Levels of a spiked oscillator, bounded by its classical partition function

In the continuum in three dimensions, H = −∇² + V(r) (ħ = 1, mass ½), with V(r) = r² + 10/r⁴. Bound the lowest level E for ℓ = 0, 1, 2, 3, 4, 6 and 10, from integrals of the Boltzmann factor e^(−tV). Errors, in brackets, are relative to the kinetic energy.

Bounds are rounded outwards (lower ones down, upper ones up). Errors come from the printed numbers, unless stated otherwise.

Dividing out r^ℓ makes each of these levels a ground state in D = 3 + 2ℓ dimensions. There the classical partition function is Z = cJ/t^(D/2), with J = ∫r^(D−1) e^(−tV) dr and c = 2^(1−D)/Γ(D/2). Golden–Thompson gives e^(−tE) ≤ Z for every t (Symanzik's bound). One can instead bound the kinetic energy by the density's entropy (log-Sobolev), and then use Gibbs' variational principle. That raises the bound to E ≥ (D ln(e/2) − ln Z)/t, which is exact for an oscillator. For comparison, Hardy's inequality gives E ≥ min[V + 0.25(D − 2)²/r²]. From above, ψ = e^(−tV/2) has the energy ⟨V⟩ + 0.25t²⟨V′²⟩, where V′ = 2r − 40/r⁵. Integrals are enclosed in interval arithmetic, and errors are measured from the middle of a validated node count's interval.

For ℓ = 0, D = 3, c = 1/(2√π) and 6.606 < E < 6.607, with a kinetic energy near 1.30.
- Hardy's inequality gives the minimum of V + 0.25/r², at r ≈ 1.7, so E ≥ 4.16 (188%).
- Symanzik, at t = 2.2: J ≈ 0.0001869 and ln Z ≈ −11.033, so E ≥ 5.01 (123%).
- Log-Sobolev, at t = 1.5: J ≈ 0.004076, so tE is at least about 0.921 + 7.376, and E ≥ 5.53 (83%). Numerically, Gibbs' step causes 35% of the unrounded error.
- The trial state, at t = 0.58: ⟨V⟩ ≈ 5.407 and ⟨V′²⟩ ≈ 18.215, so E ≤ 6.94 (26%).

The log-Sobolev bound in the other sectors:
ℓ | c | t | J | ln Z | lower
1 | 1/(12√π) | 1.3 | 0.03454 | −7.079 | 6.62 (32%)
2 | 1/(120√π) | 1.2 | 0.2176 | −7.523 | 8.05 (11%)
3 | 1/(1680√π) | 1.1 | 1.670 | −7.915 | 9.70 (3.6%)
4 | 1/(30240√π) | 1.1 | 8.6455 | −9.2565 | 11.483 (1.2%)
6 | 1/(17297280√π) | 1.03 | 572.79 | −11.1096 | 15.254 (0.17%)
10 | 1/(28158588057600√π) | 1.01 | 4798877 | −16.271775 | 23.09840 (0.0068%)

The other two lower bounds, the trial state's upper bound, and the true level with its uncertified kinetic energy:
ℓ | Hardy | Symanzik | trial state | E between | ⟨T⟩
1 | 4.86 (127%) | 5.67 (84%) | 7.59 (20%) | 7.223 and 7.224 | 1.86
2 | 6.10 (80%) | 6.57 (64%) | 8.68 (12%) | 8.352 and 8.353 | 2.80
3 | 7.68 (55%) | 7.65 (56%) | 10.07 (5.9%) | 9.839 and 9.840 | 3.92
4 | 9.44 (42%) | 8.84 (53%) | 11.69 (2.9%) | 11.5440 and 11.5441 | 5.06
6 | 13.22 (28%) | 11.46 (52%) | 15.308 (0.58%) | 15.2660 and 15.2661 | 7.25
10 | 21.0 (18%) | 17.0 (54%) | 23.1025 (0.029%) | 23.099180 and 23.099181 | 11.4

Hardy beats Symanzik for ℓ = 3, 4, 6 and 10, but never beats log-Sobolev here.